Ternary alloy on the triangular lattice: how to share the energy among clusters

The infinite triangular lattice consists of the integer points (x, y), with metric R² = x² + xy + y². Each site holds an atom X, Y or Z. An X or Y has the energy −μ, and a pair of them has V, labelled by its symmetry class and species. Z has no energy.

class | R² | example | pairs per site
1 | 1 | (0,0) to (1,0) | 3
3 | 4 | (0,0) to (2,0) | 3

Bound the ground-state energy per site, E₀, for (V₁_XX, V₁_YY, V₁_XY, V₃_XX, V₃_YY, V₃_XY, μ_X, μ_Y) = (3, 2, 2, 1, 1, −1, 5, 9), (10, 4, 5, −1, 3, −2, 15, 10) and (3, 2, −2, −1, 1, 1, 6, 9).

With θ and P the fractions of sites and of ordered pairs that hold those species, the energy per site is E = 3V₁_XX P₁_XX + 3V₁_YY P₁_YY + 6V₁_XY P₁_XY + 3V₃_XX P₃_XX + 3V₃_YY P₃_YY + 6V₃_XY P₃_XY − μ_X θ_X − μ_Y θ_Y. If a cluster's energy ε averages to E over its symmetry images, then E₀ ≥ min ε. Equal shares divide each coefficient by the number of such terms in the cluster. Optimized shares, from a linear program, move weight between terms that are congruent under the lattice's symmetries. Consistent marginals also allow differences of congruent products that are not in H, which average to zero too. Every bound is checked exactly on all states. The clusters need not be nested, and a site's letter also stands for its value.

sites | cluster | terms in θ_X, θ_Y, P₁_XX, P₁_YY, P₁_XY, P₃_XX, P₃_YY, P₃_XY | states up to symmetry
3 | a (0,0), b (1,0), c (2,0) | 3, 3, 2, 2, 4, 1, 1, 2 | 18
6 | a (1,0), b (2,0), c (0,1), d (2,1), e (0,2), f (1,2) | 6, 6, 6, 6, 12, 3, 3, 6 | 92
7 | a (1,0), b (2,0), c (0,1), d (1,1), e (2,1), f (0,2), g (1,2) | 7, 7, 12, 12, 24, 3, 3, 6 | 276

The 3-site cluster can be checked by hand. The table below lists its states up to symmetry, with their sums of the terms in θ_X, θ_Y, P₁_XX, P₁_YY, P₁_XY, P₃_XX, P₃_YY, P₃_XY, and their energies.
For (3, 2, 2, 1, 1, −1, 5, 9), equal shares for (θ_X, θ_Y, P₁_XX, P₁_YY, P₁_XY, P₃_XX, P₃_YY, P₃_XY) are (−5/3, −3, 9/2, 3, 3, 3, 3, −3), which gives ε₁ ≥ −23/3. Adding (5/3)(aˣ + cˣ) − (10/3)bˣ + (aʸ + cʸ) − 2bʸ (aˣ is 1 if a holds X, and otherwise 0), which averages to 0, gives ε₁′ ≥ −5.
For (10, 4, 5, −1, 3, −2, 15, 10), equal shares are (−5, −10/3, 15, 6, 15/2, −3, 9, −6), which gives ε₂ ≥ −43/3. Adding (17/8)(aˣ + cˣ) − (17/4)bˣ + (71/24)(aʸ + cʸ) − (71/12)bʸ, which averages to 0, gives ε₂′ ≥ −37/4.
For (3, 2, −2, −1, 1, 1, 6, 9), equal shares are (−2, −3, 9/2, 3, −3, −3, 3, 3), which gives ε₃ ≥ −16. Adding −(5/4)(aʸbˣ + bˣcʸ) + (5/4)(aˣbʸ + bʸcˣ), which averages to 0, gives ε₃′ ≥ −27/2.

abc | sums of its terms | 6ε₁ | 2ε₁′ | 6ε₂ | 8ε₂′ | 2ε₃ | 4ε₃′
ZZZ | 0, 0, 0, 0, 0, 0, 0, 0 | 0 | 0 | 0 | 0 | 0 | 0
ZZX | 1, 0, 0, 0, 0, 0, 0, 0 | −10 | 0 | −30 | −23 | −4 | −8
ZZY | 0, 1, 0, 0, 0, 0, 0, 0 | −18 | −4 | −20 | −3 | −6 | −12
ZXZ | 1, 0, 0, 0, 0, 0, 0, 0 | −10 | −10 | −30 | −74 | −4 | −8
ZXX | 2, 0, 1, 0, 0, 0, 0, 0 | 7 | −1 | 30 | 23 | 1 | 2
ZXY | 1, 1, 0, 0, 1, 0, 0, 0 | −10 | −8 | −5 | −17 | −16 | −37
ZYZ | 0, 1, 0, 0, 0, 0, 0, 0 | −18 | −10 | −20 | −74 | −6 | −12
ZYX | 1, 1, 0, 0, 1, 0, 0, 0 | −10 | −4 | −5 | −37 | −16 | −27
ZYY | 0, 2, 0, 1, 0, 0, 0, 0 | −18 | −8 | −4 | −29 | −6 | −12
XZX | 2, 0, 0, 0, 0, 1, 0, 0 | −2 | 6 | −78 | −70 | −14 | −28
XZY | 1, 1, 0, 0, 0, 0, 0, 1 | −46 | −10 | −86 | −74 | −4 | −8
XXX | 3, 0, 2, 0, 0, 1, 0, 0 | 42 | 14 | 72 | 96 | 0 | 0
XXY | 2, 1, 1, 0, 1, 0, 0, 1 | −11 | −5 | 19 | 32 | −5 | −15
XYX | 2, 1, 0, 0, 2, 1, 0, 0 | 16 | 8 | −8 | −24 | −32 | −54
XYY | 1, 2, 0, 1, 1, 0, 0, 1 | −28 | −8 | −25 | −40 | −10 | −15
YZY | 0, 2, 0, 0, 0, 0, 1, 0 | −18 | −2 | 14 | 66 | −6 | −12
YXY | 1, 2, 0, 0, 2, 0, 1, 0 | 8 | 0 | 74 | 112 | −22 | −54
YYY | 0, 3, 0, 2, 0, 0, 1, 0 | 0 | 0 | 66 | 88 | 0 | 0

For (3, 2, 2, 1, 1, −1, 5, 9), take species Y where x − y ≡ 0 mod 3; species X for 2; otherwise species Z (3-site √3×√3 cell). Its moments (θ_X, θ_Y, P₁_XX, P₁_YY, P₁_XY, P₃_XX, P₃_YY, P₃_XY) are (1/3, 1/3, 0, 0, 1/6, 0, 0, 1/6), so E₀ ≤ −11/3. The table gives a lowest state of each cluster under equal shares, and its lower bounds. Gaps, in brackets, are relative to the ordering energy (a uniformly random configuration’s energy minus this one’s), −5/3 + 11/3 = 2. An entry “same” repeats the bound to its left.

sites | lowest state | equal | optimized | marginals
3 | XZY | −23/3 (200%) | −5 (67%) | same
6 | ZXXYYZ | −14/3 (50%) | same | same
7 | XYYZXXY | −6 (117%) | −305/72 (28%) | −141/34 (24%)

So −141/34 ≤ E₀ ≤ −11/3. On 3 sites equal shares pick XZY, which, averaged over the cluster's symmetries, gives ⟨bˣ⟩ = 0 but ⟨aˣ⟩ = 1/2, although these are congruent.

For (10, 4, 5, −1, 3, −2, 15, 10), take species Y where x − y ≡ 0 mod 6; species X for 2, 4; otherwise species Z (6-site cell). Its moments are (1/3, 1/6, 1/18, 0, 1/18, 1/6, 0, 1/6), so E₀ ≤ −35/6. Gaps, in brackets, are relative to the ordering energy, −1 + 35/6 = 29/6. Consistent marginals gain nothing over optimized shares on these clusters.

sites | lowest state | equal | optimized
3 | XZY | −43/3 (176%) | −37/4 (71%)
6 | ZXXZZX | −15/2 (34%) | same
7 | XYYZXXY | −129/14 (70%) | −25/4 (8.6%)

So −25/4 ≤ E₀ ≤ −35/6. On 3 sites equal shares pick XZY, which gives ⟨bʸ⟩ = 0 but ⟨aʸ⟩ = 1/2.

For (3, 2, −2, −1, 1, 1, 6, 9), take species Y where y ≡ 0 mod 2; otherwise species X (2-site cell). Its moments are (1/2, 1/2, 1/6, 1/6, 1/3, 1/2, 1/2, 0), so E₀ ≤ −9. Gaps, in brackets, are relative to the ordering energy, −4 + 9 = 5. Consistent marginals gain nothing over optimized shares on these clusters.

sites | lowest state | equal | optimized
3 | XYX | −16 (140%) | −27/2 (90%)
6 | XYYXXY | −21/2 (30%) | same
7 | XXYYYXX | −137/14 (16%) | −9

So E₀ = −9. On 3 sites equal shares pick XYX, which gives ⟨aˣbʸ⟩ = 1 but ⟨aʸbˣ⟩ = 0.

The linear programs for the two largest clusters took 0.04 s on 6 sites and 0.1 s on 7 sites.